Local energies for Rydberg atoms with blockade on a tree of seven sites

The bonds ⟨ij⟩ are 1–2, 2–3, 3–4, 3–5, 4–6, 5–7. Each atom is 0 or 1 (excited, at energy δ), and bonded atoms are never both excited. Each allowed flip has amplitude −g. Enclose the lowest eigenvalue E₀ for
  (a) g = 1; δ = −1
  (b) g = 1 on sites 2, 4, 5 and 2 elsewhere; δ = −2 on sites 1, 6, 7 and −3 elsewhere

Bounds are rounded outwards (lower ones down, upper ones up). Percentages come from the rounded numbers as printed.

(a) No off-diagonal element is positive, so by Perron–Frobenius some ground state is nonnegative and has every symmetry. Up to the site permutations (1 6 7)(2 4 5) and (1 6)(2 4), the amplitudes (with their weights) are ψ₁ on 0000000 (1), ψ₂ on 1000000 (3), ψ₃ on 0100000 (3), ψ₄ on 0010000 (1), ψ₅ on 1010000 (3), ψ₆ on 1001000 (6), ψ₇ on 1000010 (3), ψ₈ on 0101000 (3), ψ₉ on 1010010 (3), ψ₁₀ on 1001100 (3), ψ₁₁ on 1001001 (3), ψ₁₂ on 1000011 (1), ψ₁₃ on 0101100 (1), ψ₁₄ on 1010011 (1). The weight w counts the configurations that share an amplitude. H is symmetric for the squared norm Σ wψ², and ⟨H⟩ = Σ wψ(Hψ)/Σ wψ². On the amplitudes, H acts as
  (Hψ)₁ = −3ψ₂ − 3ψ₃ − ψ₄
  (Hψ)₂ = −ψ₁ − ψ₂ − ψ₅ − 2ψ₆ − 2ψ₇
  (Hψ)₃ = −ψ₁ − ψ₃ − 2ψ₆ − 2ψ₈
  (Hψ)₄ = −ψ₁ − ψ₄ − 3ψ₅
  (Hψ)₅ = −ψ₂ − ψ₄ − 2ψ₅ − 2ψ₉
  (Hψ)₆ = −ψ₂ − ψ₃ − 2ψ₆ − ψ₁₀ − ψ₁₁
  (Hψ)₇ = −2ψ₂ − 2ψ₇ − ψ₉ − ψ₁₁ − ψ₁₂
  (Hψ)₈ = −2ψ₃ − 2ψ₈ − ψ₁₀ − ψ₁₃
  (Hψ)₉ = −2ψ₅ − ψ₇ − 3ψ₉ − ψ₁₄
  (Hψ)₁₀ = −2ψ₆ − ψ₈ − 3ψ₁₀
  (Hψ)₁₁ = −2ψ₆ − ψ₇ − 3ψ₁₁
  (Hψ)₁₂ = −3ψ₇ − 3ψ₁₂ − ψ₁₄
  (Hψ)₁₃ = −3ψ₈ − 3ψ₁₃
  (Hψ)₁₄ = −3ψ₉ − ψ₁₂ − 4ψ₁₄
The row sums are −7, −7, −6, −5, −6, −6, −7, −6, −7, −6, −6, −7, −6, −8, so E₀ ≥ −8 (Gershgorin).

For any positive ψ, the lowest level is a weighted average of the entry-by-entry ratios Hψ/ψ, as the overlap of ψ with that nonnegative ground state shows. So the least ratio is a lower bound (Barta), while ⟨H⟩ is an upper bound. ψ = (3, 3, 2, 2, 3, 2, 4, 2, 4, 2, 2, 5, 2, 6) gives Hψ = (−17, −21, −13, −14, −19, −13, −25, −12, −28, −12, −14, −33, −12, −41), with ratios of about −5.67, −7, −6.5, −7, −6.33, −6.5, −6.25, −6, −7, −6, −7, −6.6, −6, −6.83. The least gives E₀ ≥ −7, and ⟨H⟩ = (−51 − 189 − 78 − 28 − 171 − 156 − 300 − 72 − 336 − 72 − 84 − 165 − 24 − 246)/(9 + 27 + 12 + 4 + 27 + 24 + 48 + 12 + 48 + 12 + 12 + 25 + 4 + 36) = −493/75 ≤ −6.5733.

ψ = (7, 8, 5, 6, 8, 5, 10, 4, 12, 4, 6, 13, 4, 18) gives Hψ = (−45, −53, −30, −37, −54, −33, −67, −26, −80, −26, −38, −87, −24, −121), with ratios of about −6.43, −6.625, −6, −6.17, −6.75, −6.6, −6.7, −6.5, −6.67, −6.5, −6.33, −6.69, −6, −6.72. The least gives E₀ ≥ −27/4 = −6.75, and ⟨H⟩ = (−315 − 1272 − 450 − 222 − 1296 − 990 − 2010 − 312 − 2880 − 312 − 684 − 1131 − 96 − 2178)/(49 + 192 + 75 + 36 + 192 + 150 + 300 + 48 + 432 + 48 + 108 + 169 + 16 + 324) = −4716/713 ≤ −6.6143.

Hence −6.75 ≤ E₀ ≤ −6.6143, a gap of 5.2% of the trial energy's depth below the best unsymmetrized configuration (at −4). Numerically (uncertified) E₀ ≈ −6.6329, so the lower bound has 86% of the slack.

(b) Now
  (Hψ)₁ = −6ψ₂ − 3ψ₃ − 2ψ₄
  (Hψ)₂ = −2ψ₁ − 2ψ₂ − 2ψ₅ − 2ψ₆ − 4ψ₇
  (Hψ)₃ = −ψ₁ − 3ψ₃ − 4ψ₆ − 2ψ₈
  (Hψ)₄ = −2ψ₁ − 3ψ₄ − 6ψ₅
  (Hψ)₅ = −2ψ₂ − 2ψ₄ − 5ψ₅ − 4ψ₉
  (Hψ)₆ = −ψ₂ − 2ψ₃ − 5ψ₆ − ψ₁₀ − 2ψ₁₁
  (Hψ)₇ = −4ψ₂ − 4ψ₇ − 2ψ₉ − ψ₁₁ − 2ψ₁₂
  (Hψ)₈ = −2ψ₃ − 6ψ₈ − 2ψ₁₀ − ψ₁₃
  (Hψ)₉ = −4ψ₅ − 2ψ₇ − 7ψ₉ − 2ψ₁₄
  (Hψ)₁₀ = −2ψ₆ − 2ψ₈ − 8ψ₁₀
  (Hψ)₁₁ = −4ψ₆ − ψ₇ − 7ψ₁₁
  (Hψ)₁₂ = −6ψ₇ − 6ψ₁₂ − 2ψ₁₄
  (Hψ)₁₃ = −3ψ₈ − 9ψ₁₃
  (Hψ)₁₄ = −6ψ₉ − 2ψ₁₂ − 9ψ₁₄
The row sums are −11, −12, −10, −11, −13, −11, −13, −11, −15, −12, −12, −14, −12, −17, so E₀ ≥ −17.

ψ = (2, 2, 1, 2, 3, 1, 3, 1, 4, 1, 1, 4, 1, 6) gives Hψ = (−19, −28, −11, −28, −39, −12, −37, −11, −58, −12, −14, −54, −12, −86), with ratios of about −9.5, −14, −11, −14, −13, −12, −12.33, −11, −14.5, −12, −14, −13.5, −12, −14.33. The least gives E₀ ≥ −29/2 = −14.5, and ⟨H⟩ = (−38 − 168 − 33 − 56 − 351 − 72 − 333 − 33 − 696 − 36 − 42 − 216 − 12 − 516)/(4 + 12 + 3 + 4 + 27 + 6 + 27 + 3 + 48 + 3 + 3 + 16 + 1 + 36) = −2602/193 ≤ −13.4818.

ψ = (3, 4, 2, 5, 7, 2, 6, 1, 11, 1, 2, 9, 1, 17) gives Hψ = (−40, −56, −19, −63, −97, −23, −82, −13, −151, −14, −28, −124, −12, −237), with ratios of about −13.33, −14, −9.5, −12.6, −13.86, −11.5, −13.67, −13, −13.73, −14, −14, −13.78, −12, −13.94. The least gives E₀ ≥ −14, and ⟨H⟩ = (−120 − 672 − 114 − 315 − 2037 − 276 − 1476 − 39 − 4983 − 42 − 168 − 1116 − 12 − 4029)/(9 + 48 + 12 + 25 + 147 + 24 + 108 + 3 + 363 + 3 + 12 + 81 + 1 + 289) = −13.688.

Hence −14 ≤ E₀ ≤ −13.688, a gap of 6.7% of the trial energy's depth below the best unsymmetrized configuration (at −9). Numerically E₀ ≈ −13.7520, so the lower bound has 79% of the slack.